The one-dimensional soft-Coulomb model of [Li–He]³⁺

Two electrons on a continuous line repel by w(r) = 1/√(r² + 1), in atomic units. Fixed nuclei of charges 3 and 2 at x = −1 and 1 attract each with v(x) = −3/√((x + 1)² + 1) − 2/√((x − 1)² + 1). E is the lowest singlet, and E′ the lowest triplet. Nuclear repulsion is not included.

Bounds, including those on v, orbital energies and Onsager's cost, are rounded outwards (lower ones down, upper ones up). Gaps and the percentage recovered come from the printed numbers.

Cutting the line at ±7 with Neumann conditions can only lower E, and v ≥ −0.742 outside. With one or two electrons out there, their repulsion dropped and the rest bounded as below, the energy is at least −3.395 − 0.742 = −4.137 or −2 × 0.742 = −1.484. So a lower bound for |x| < 7 holds on the whole line, up to −4.137.

At the nuclei, v(−1) = −3 − 2/√5 = −3.894 and v(1) = −3/√5 − 2 = −3.342. Inside the cuts, orbitals 1 to 3 have energies of at least −3.395, −2.658, −1.912. Dropping w gives E ≥ −2 × 3.395 = −6.790.

Onsager: w is positive definite, so the two electrons with countercharges 1.2 and 0.7 at −1 and 1 have energy ≥ 0, self-terms included. In place of their repulsion, v becomes −1.8/√((x + 1)² + 1) − 1.3/√((x − 1)² + 1), at a cost of ½(2 + 1.2² + 0.7²)w(0) + 0.84w(2) ≤ 2.341. The new levels inside the cuts give E ≥ −2 × 2.032 − 2.341 = −6.405, recovering 53% of w's effect (about 0.733).

A preliminary trial state gives E ≤ −6.05. Bazley's inequality w ≥ P[P(w + c)⁻¹P]⁻¹P − c holds for any projection P and shift c > 0. If P keeps the orbital products with energy under the cutoff −6.05 + c, all others stay at or above −6.05, and a finite matrix gives the bound. For the orbitals (1,1) alone, ⟨w⟩ ≈ 0.758 would become 1/0.6996 − 0.7 ≈ 0.729 at c = 0.7. The cutoff −5.35 keeps (1,1) and (1,2), where 1/(w + 0.7) ≈ [[0.700, −0.022], [−0.022, 0.710]]. From unrounded entries and orbital energies, H becomes [[−6.058, 0.043], [0.043, −5.342]], which gives −6.061. The final trial state's main configurations in the first eight orbitals have these uncertified weights.
orbitals | energy | in that matrix's lowest state | in the final trial state
(1,1) | −2 × 3.395 = −6.790 | 0.9964 | 0.9785
(2,2) | −2 × 2.658 = −5.316 | left out | 0.0087
(1,3) | −3.395 − 1.912 = −5.307 | left out | 0.0079
(1,2) | −3.395 − 2.658 = −6.053 | 0.0036 | 0.0039
all others | – | under 0.0005 | 0.0010

Rayleigh–Ritz with walls at ±7 gives upper bounds, and gaps are relative to w's effect, 0.733.
c | cutoff | Neumann states | lower | upper | gap | time
0.7 | −5.35 | 2 | −6.061 | −6.032 | 4.0% | 40 ms
1.5 | −4.55 | 6 | −6.0582 | −6.0552 | 0.41% | 40 ms
3 | −3.05 | 19 | −6.05727 | −6.05666 | 0.083% | 40 ms
5 | −1.05 | 50 | −6.05714 | −6.05701 | 0.018% | 50 ms
10 | 3.95 | 136 | −6.0571112 | −6.0571021 | 0.0012% | 70 ms
Neumann cuts at ±2 give −6.286 inside and −6.256 outside, and walls there give −5.807. Neumann cuts at ±4 give −6.058 inside and −4.736 outside, and walls there give −6.056. Altogether −6.0571112 ≤ E ≤ −6.0571021.

The same method encloses the other state.
state | bound without w (inside the cuts) | main orbitals and weight | lower | upper | minus E
lowest triplet | −6.053 | (1,2), 99% | −5.5582274 | −5.5582196 | [0.4988747, 0.4988916]

Moving the two nuclei gives:
distance | nuclear repulsion | that plus E | E′ − E
1 | 6w(1) = 4.2426 | [−2.67341, −2.67340] | [0.93117, 0.93120]
1.5 | 6w(1.5) = 3.3282 | [−3.15969, −3.15968] | [0.70570, 0.70573]
2 | 6w(2) = 2.68328157 | [−3.3738297, −3.3738205] | [0.4988747, 0.4988916]
2.5 | 6w(2.5) = 2.2283 | [−3.45162, −3.45161] | [0.34081, 0.34083]
3.5 | 6w(3.5) = 1.6483 | [−3.48795, −3.48793] | [0.16542, 0.16544]
The total falls at each step outwards.